Two electrons in an elliptic quantum dot

Two electrons in a trap with frequencies 1 and 1.8 have the relative Hamiltonian H = p² + ¼[x² + 3.24y²] + λ/r on ℝ², in oscillator units, with λ = 4. E₁ ≤ E₂ ≤ … are its triplet levels that are even in x and odd in y.

Bounds, including ρ, are rounded outwards (lower ones down, upper ones up). Gaps come from the printed numbers.

At λ = 0, the levels (i + ½) + 1.8(j + ½), with i even and j odd, begin with 3.2 at (0, 1), 5.2 at (2, 1), 6.8 at (0, 3), 7.2 at (4, 1), 8.8 at (2, 3) and 9.2 at (6, 1). The tangent 4/r ≥ 6/2.12 − 2r²/2.12³ takes 0.8396 off each squared trap frequency, leaving modes 0.4005 and 1.5493. So E₁ ≥ 5.354 from 2.8302 + 0.5 × 0.4005 + 1.5 × 1.5493 and E₂ ≥ 6.155 from 2.8302 + 2.5 × 0.4005 + 1.5 × 1.5493.

Trial functions are rᵏ sin lθ exp(−0.325r²), with θ the angle from the x axis and |l| ≤ k ≤ D. H sends rᵏ to (l² − k²)rᵏ⁻² + λrᵏ⁻¹ + (1.3k + 1.3)rᵏ + (0.3875 − 0.56 cos²θ)rᵏ⁺², and between l = 1, 3 and 5, cos²θ has diagonal 1/4, 1/2, 1/2 and couplings 1/4 and 1/4.

Levels rise with λ, and if Eₙ₊₁ ≥ ρ, a state with mean η < ρ and variance σ² proves Eₙ ≥ η − σ²/(ρ − η). So start from E₆ ≥ 9.2, and raise λ while the Ritz value of E₅ (D = 28) stays under that.
λ | Ritz values just below η | η − σ²/(ρ − η) | from here on
0.8 | 3.80, 5.59, 7.29, 7.53 | 9.1364 − (2.9×10⁻¹⁴)/(9.2 − 9.1364) | E₅ ≥ 9.136
3.8 | 5.70, 7.00, 8.63 | 9.0687 − (2.4×10⁻¹³)/(9.136 − 9.0687) | E₄ ≥ 9.068

At λ = 4, take ρ = 9.068. On the lowest three Ritz vectors, each negative eigenvalue μ of H − ρ against (H − ρ)² gives one of Lehmann's lower bounds ρ + 1/μ, from E₃ down. E₁'s gap is relative to its Coulomb shift 2.62.
D | functions | E₃ | E₂ | E₁ | σ² for E₁ | gap | time
4 | 6 | [6.91, 9.15] | [5.79, 7.48] | ≤ 5.854 | 0.14 | – | 9 ms
6 | 12 | [7.27, 8.90] | [6.37, 7.15] | [5.800, 5.819] | 0.020 | 0.73% | 9 ms
8 | 20 | [8.05, 8.76] | [7.065, 7.098] | [5.81466, 5.81537] | 0.0018 | 0.027% | 10 ms
12 | 42 | [8.693, 8.709] | [7.09241, 7.09255] | [5.8151592, 5.8151611] | 5.8×10⁻⁶ | 7.3×10⁻⁵% | 20 ms
16 | 72 | [8.708267, 8.708359] | [7.09252531, 7.09252571] | [5.815160639, 5.815160643] | 1.1×10⁻⁸ | 1.5×10⁻⁷% | 40 ms
For E₁ alone, ρ = 6.155 would have served too. E₁'s trial state has weights 0.8309, 0.1571, 0.0113, 0.0006 in l = 1, 3, 5, 7, and under 0.0001 in each other l.